The cost of spin 39/2 in Tc⁴⁺

In atomic units and in the continuum, 39 electrons around a fixed charge 43 have H = Σ (pᵢ²/2 − 43/rᵢ) + Σ 1/rᵢⱼ, with 741 pairs. E is the lowest energy, and E′ the lowest with 39 spins up and 0 down (total spin 39/2). Bound Δ = E′ − E.

Final and intermediate bounds are rounded outwards (lower ones down, upper ones up), with their coefficients rounded in the safe direction. The percentage comes from the printed numbers.

1. Bare shells. Each spin has n² places at −1849/(2n²). Freely filled, the shells hold 2, 8, 18, 11. At spin 39/2 they hold 1, 4, 9, 16, 9 up. Without repulsion,
E ≥ −(1849/2)·(2 + 8/4 + 18/9 + 11/16) = −197843/32 ≥ −6183,
E′ ≥ −(1849/2)·(1 + 4/4 + 9/9 + 16/16 + 9/25) ≥ −4031.

2. Screened shells. Let v = δ/(e^(δr) − 1). Lowering the centrifugal 1/r² to v² + δv makes −43v solvable (Eckart), with levels −(43/n − nδ/2)²/2 for all ℓ < n. Once n²δ ≥ 86 a level counts as 0, which is higher. The two fillings give at least
S = −(43 − δ/2)² − 4(43/2 − δ)² − 9(43/3 − 3δ/2)² = −5547 + 602δ − 49δ²/2, if δ ≥ 43/8, which unbinds n = 4 and leaves 11 of the 39 at zero energy;
S′ = −(1/2)(43 − δ/2)² − 2(43/2 − δ)² − (9/2)(43/3 − 3δ/2)² − 8(43/4 − 2δ)² = −3698 + 645δ − 177δ²/4, if δ ≥ 3.44, which unbinds n = 5 and leaves 9 of the 39 at zero energy.
A cloud with potential Q(1/r − v) turns p²/2 − 43/r into Q/43 of the screened operator plus 1 − Q/43 of the bare one, and each is filled separately.

3. Onsager's inequality. The kernel (1 − e^(−μr))/r < 1/r is positive definite, and completing its square about a potential u(r)/r with u(0) = 0 gives Σ 1/rᵢⱼ ≥ Σ u(rᵢ)/rᵢ − ½∫(u′² + u″²/μ²)dr − 39μ/2. For u = Q(1 − rv) the integral term is Q²(δ + δ³/(5μ²))(15 − π²)/36, and (15 − π²)/36 < 1/7. The rows show each energy's best Q from a scan of integers, and one other.
Q = 39, μ = 1.6δ: E ≥ (39/43)S − (4/43)·6183 − (1521/7 + 1521/(35·1.6²) + 39·1.6/2)δ ≥ −5607 + 280.5δ − 22.23δ², at least −4723 for δ = 6.3.
Q = 43, μ = 1.8δ: E ≥ S − (1849/7 + 1849/(35·1.8²) + 39·1.8/2)δ ≥ −5547 + 286.4δ − 24.5δ², at least −4711 for δ = 5.8.
Q = 39, μ = 1.6δ: E′ ≥ (39/43)S′ − (4/43)·4031 − (1521/7 + 1521/(35·1.6²) + 39·1.6/2)δ ≥ −3729 + 319.5δ − 40.14δ², at least −3094 for δ = 4.
Q = 43, μ = 1.8δ: E′ ≥ S′ − (1849/7 + 1849/(35·1.8²) + 39·1.8/2)δ ≥ −3698 + 329.4δ − 44.25δ², at least −3086 for δ = 3.7.

4. Trial states. For this bound, take the fillings 1s² 2p⁶ 2s² 3d¹⁰ 3s² 3p⁶ 4f¹¹ and 1s¹ 2p³ 2s¹ 3d⁵ 3s¹ 3p³ 4f⁷ 4s¹ 4p³ 4d⁵ 5g⁹, which needn't be the atom's own. Average over determinants and drop exchange. By Newton's theorem each pair repels by at most ⟨1/r⟩ of its later member, so each subshell sees a point charge Z* and can be hydrogenic. Within a nodeless one there is a further factor 1 − C(4n, 2n)/16ⁿ, at most 5/8 for 1s, 0.73 for 2p, 0.78 for 3d, 0.81 for 4f and 0.83 for 5g. Some combination of hydrogenic 3d and 4d is orthogonal to the 3d already chosen, and serves as 4d with energy at most −Z*²/32; likewise for 2s, 3s, 3p, 4s and 4p.
1s²: Z* = 43 − 5/16 = 42.6875, energy −2·42.6875²/2 ≤ −1822
2p⁶: Z* = 43 − 2 − 2.5·0.73 = 39.175, energy −6·39.175²/8 ≤ −1151
2s²: Z* = 43 − 8 − 0.5 = 34.5, energy −2·34.5²/8 ≤ −297
3d¹⁰: Z* = 43 − 10 − 4.5·0.78 = 29.49, energy −10·29.49²/18 ≤ −483
3s²: Z* = 43 − 20 − 0.5 = 22.5, energy −2·22.5²/18 ≤ −56
3p⁶: Z* = 43 − 22 − 2.5 = 18.5, energy −6·18.5²/18 ≤ −114
4f¹¹: Z* = 43 − 28 − 5·0.81 = 10.95, energy −11·10.95²/32 ≤ −41
The sum gives E ≤ −3964.
1s¹ (1↑, 0↓): Z* = 43, energy −43²/2 ≤ −924
2p³ (3↑, 0↓): Z* = 43 − 1 − 0.73 = 41.27, energy −3·41.27²/8 ≤ −638
2s¹ (1↑, 0↓): Z* = 43 − 4 = 39, energy −39²/8 ≤ −190
3d⁵ (5↑, 0↓): Z* = 43 − 5 − 2·0.78 = 36.44, energy −5·36.44²/18 ≤ −368
3s¹ (1↑, 0↓): Z* = 43 − 10 = 33, energy −33²/18 ≤ −60
3p³ (3↑, 0↓): Z* = 43 − 11 − 1 = 31, energy −3·31²/18 ≤ −160
4f⁷ (7↑, 0↓): Z* = 43 − 14 − 3·0.81 = 26.57, energy −7·26.57²/32 ≤ −154
4s¹ (1↑, 0↓): Z* = 43 − 21 = 22, energy −22²/32 ≤ −15
4p³ (3↑, 0↓): Z* = 43 − 22 − 1 = 20, energy −3·20²/32 ≤ −37
4d⁵ (5↑, 0↓): Z* = 43 − 25 − 2 = 16, energy −5·16²/32 = −40
5g⁹ (9↑, 0↓): Z* = 43 − 30 − 4·0.83 = 9.68, energy −9·9.68²/50 ≤ −16
The sum gives E′ ≤ −2602.

Result: Δ ≥ 3964 − 3086 = 878 and Δ ≤ 4711 − 2602 = 2109. So the ground state of Tc⁴⁺ has spin at most 37/2. The bare shells alone give Δ ≥ −67, so the proof needs the screening. The interval from 878 to 2109 is 57.2% as wide as the bare value of Δ, which step 1 puts at 6183 − 4031 = 2152. A numerical mean field gives −4201 and −2780, so Δ ≈ 1421 (uncertified).